Borromean windows of AAABB and its parts, in Gaussian wells

Particles move in the three-dimensional continuum at zero total momentum, with H = Σkᵢpᵢ² + gΣxᵢⱼ v(rᵢⱼ), p = −i∇ and v(r) = −exp(−r²). Here k = ħ²/2m is 1 for A and 1/4 for B, and x is 1.3 for AA, 1 for AB and 0.2 for BB. Like particles are bosons. For AAA, AAB, ABB, AAAB, AABB and AAABB, numbered as written, bound the critical g above which H has negative spectrum. Which can be bound while none of their parts is?

Bounds are rounded outwards (lower ones down, upper ones up), which can only narrow a proved window. The table's ratios come from the printed bounds, and are also rounded outwards.

Counting nodes at zero energy shows that p² + gv first binds at g₀ ∈ [2.684, 2.6841]. So a pair binds at g₀(kᵢ + kⱼ)/x, which is in [4.129, 4.130] for AA, [3.355, 3.356] for AB and [6.710, 6.711] for BB.
If the kinetic energy T is at least Σaᵢⱼpᵢⱼ², with each pᵢⱼ conjugate to rᵢⱼ, then H ≥ 0 for g ≤ g₀ min(a/x). The naive shares (kᵢ + kⱼ)/(number of bodies − 1) drop each pair's overall motion, and Hall and Post's (kᵢ + kⱼ)(mᵢ + mⱼ)/Σm do not. Better still, take a simplex with squared edges Dᵢⱼ, put (Dⱼₗ − Dᵢₗ)/2Dᵢⱼ of each spectator's pₗ into pᵢⱼ, match T whenever pᵢ = −pⱼ and the rest vanish, and tune D until a is nearly proportional to x. Shares and their equations are exact rationals, used unrounded, and decimals of a/x are rounded down. In the other direction, a trial state has negative energy above g = ⟨T⟩/⟨−Σxv⟩.

AAA. For AA, the naive a/x = 10/13 gives 2.064, and Hall and Post's 40/39 gives 2.752. A Gaussian with ⟨r²⟩ ≈ 3.00 has ⟨T⟩ ≤ 3.001 and ⟨Σxv⟩ ≤ −0.7505, so its energy is negative from g = 3.999.

AAB. For AA and AB, the naive a/x = (10/13, 5/8) gives 1.677, and Hall and Post's (20/39, 25/24) gives only 1.376. Edges D₁₂ = 25 and D₁₃ = 18 give p₁₂ = (p₁ − p₂)/2 and p₁₃ = (p₁ − p₃)/2 − (7/36)p₂. Matching needs
a₁₂ + 0.9645 a₁₃ ≈ 2
(1/4) a₁₂ + 1.0934 a₁₃ ≈ 1.25
so T ≈ 1.151 p₁₂² + 0.8800 (p₁₃² + p₂₃²). Now a/x ≥ (0.8855, 0.8800), and nothing binds up to 2.361. A Gaussian with ⟨r²⟩ ≈ (3.69, 2.73) has ⟨T⟩ ≤ 2.153 and ⟨Σxv⟩ ≤ −0.6241, so its energy is negative from g = 3.450.

ABB. For AB and BB, the naive a/x = (5/8, 5/4) gives 1.677, and Hall and Post's (25/36, 20/9) gives 1.863. Edges D₁₂ = 25 and D₂₃ = 21 give p₁₂ = (p₁ − p₂)/2 − (2/25)p₃ and p₂₃ = (p₂ − p₃)/2. Matching needs
1.3364 a₁₂ + (1/4) a₂₃ = 1.25
0.3528 a₁₂ + a₂₃ = 0.5
so T ≈ 0.9013 (p₁₂² + p₁₃²) + 0.1820 p₂₃². Now a/x ≥ (0.9012, 0.9101), and nothing binds up to 2.418. A Gaussian with ⟨r²⟩ ≈ (3.05, 2.60) has ⟨T⟩ ≤ 1.487 and ⟨Σxv⟩ ≤ −0.4225, so its energy is negative from g = 3.520.

AAAB. For AA and AB, the naive a/x = (20/39, 5/12) gives 1.118, and Hall and Post's (0.4395, 25/28) gives 1.179. Edges D₁₂ = 14 and D₁₄ = 10 give p₁₂ = (p₁ − p₂)/2 and p₁₄ = (p₁ − p₄)/2 − (1/5)(p₂ + p₃). Matching needs
(3/2) a₁₂ + (49/50) a₁₄ = 2
(1/2) a₁₂ + (59/50) a₁₄ = 5/4
so T = (227/256) (p₁₂² + p₁₃² + p₂₃²) + (175/256) (p₁₄² + p₂₄² + p₃₄²). Now a/x ≥ (0.6820, 0.6835), and nothing binds up to 1.830. A Gaussian with ⟨r²⟩ ≈ (3.52, 2.59) has ⟨T⟩ ≤ 3.481 and ⟨Σxv⟩ ≤ −1.302, so its energy is negative from g = 2.674.

AABB. For AA, AB and BB, the naive a/x = (20/39, 5/12, 5/6) gives 1.118, and Hall and Post's (4/13, 5/8, 2) gives only 0.825. Edges D₁₂ = 72, D₁₃ = 55 and D₃₄ = 41 give p₁₂ = (p₁ − p₂)/2, p₁₃ = (p₁ − p₃)/2 − (17/110)p₂ − (7/55)p₄ and p₃₄ = (p₃ − p₄)/2. Matching needs
a₁₂ + 1.7137 a₁₃ ≈ 2
(1/4) a₁₂ + 1.5136 a₁₃ + (1/4) a₃₄ ≈ 1.25
0.5557 a₁₃ + a₃₄ ≈ 0.5
so T ≈ 0.8680 p₁₂² + 0.6605 (p₁₃² + p₁₄² + p₂₃² + p₂₄²) + 0.1329 p₃₄². Now a/x ≥ (0.6677, 0.6605, 0.6646), and nothing binds up to 1.772. A Gaussian with ⟨r²⟩ ≈ (3.73, 2.90, 2.22) has ⟨T⟩ ≤ 2.706 and ⟨Σxv⟩ ≤ −1.045, so its energy is negative from g = 2.590.

AAABB. For AA, AB and BB, the naive a/x = (5/13, 5/16, 5/8) gives 0.838, and Hall and Post's (0.2797, 25/44, 20/11) gives only 0.750. Edges D₁₂ = 67, D₁₄ = 50 and D₄₅ = 35 give p₁₂ = (p₁ − p₂)/2, p₁₄ = (p₁ − p₄)/2 − (17/100)(p₂ + p₃) − (3/20)p₅ and p₄₅ = (p₄ − p₅)/2. Matching needs
(3/2) a₁₂ + 1.7956 a₁₄ = 2
(1/2) a₁₂ + 1.6411 a₁₄ + (1/4) a₄₅ = 1.25
0.735 a₁₄ + a₄₅ = 0.5
so T ≈ 0.6945 (p₁₂² + p₁₃² + p₂₃²) + 0.5337 (p₁₄² + p₁₅² + p₂₄² + p₂₅² + p₃₄² + p₃₅²) + 0.1077 p₄₅². Now a/x ≥ (0.5342, 0.5336, 0.5387), and nothing binds up to 1.432. A Gaussian with ⟨r²⟩ ≈ (3.65, 2.79, 2.02) has ⟨T⟩ ≤ 3.992 and ⟨Σxv⟩ ≤ −1.910, so its energy is negative from g = 2.091.

Sums of correlated Gaussians (their number and time in brackets) give upper bounds. The last column is the critical g relative to the g at which one of the cluster's pairs first binds, so it is at most 1.
cluster | critical g ≥ | ≤, small basis | ≤, large basis | ratio
AAA | 2.752 | 3.281 (8, 0.1 s) | 3.279 (32, 1.9 s) | [0.666, 0.795]
AAB | 2.361 | 2.837 (8, 0.1 s) | 2.818 (32, 0.8 s) | [0.703, 0.840]
ABB | 2.418 | 2.877 (8, 0.1 s) | 2.867 (32, 0.7 s) | [0.720, 0.855]
AAAB | 1.830 | 2.326 (6, 0.1 s) | 2.314 (28, 3.1 s) | [0.545, 0.690]
AABB | 1.772 | 2.244 (10, 0.3 s) | 2.239 (48, 6.6 s) | [0.528, 0.668]
AAABB | 1.432 | 1.867 (6, 0.7 s) | 1.859 (28, 15 s) | [0.426, 0.555]
AAA is bound with no bound part for 3.279 < g ≤ 4.129. AAB is bound with no bound part for 2.818 < g ≤ 3.355. ABB is bound with no bound part for 2.867 < g ≤ 3.355. AAAB is bound with no bound part for 2.314 < g ≤ 2.361. AABB is bound with no bound part for 2.239 < g ≤ 2.361. AAABB has negative spectrum before any pair does, but AABB is only excluded up to 1.772, so which of them binds first is undecided.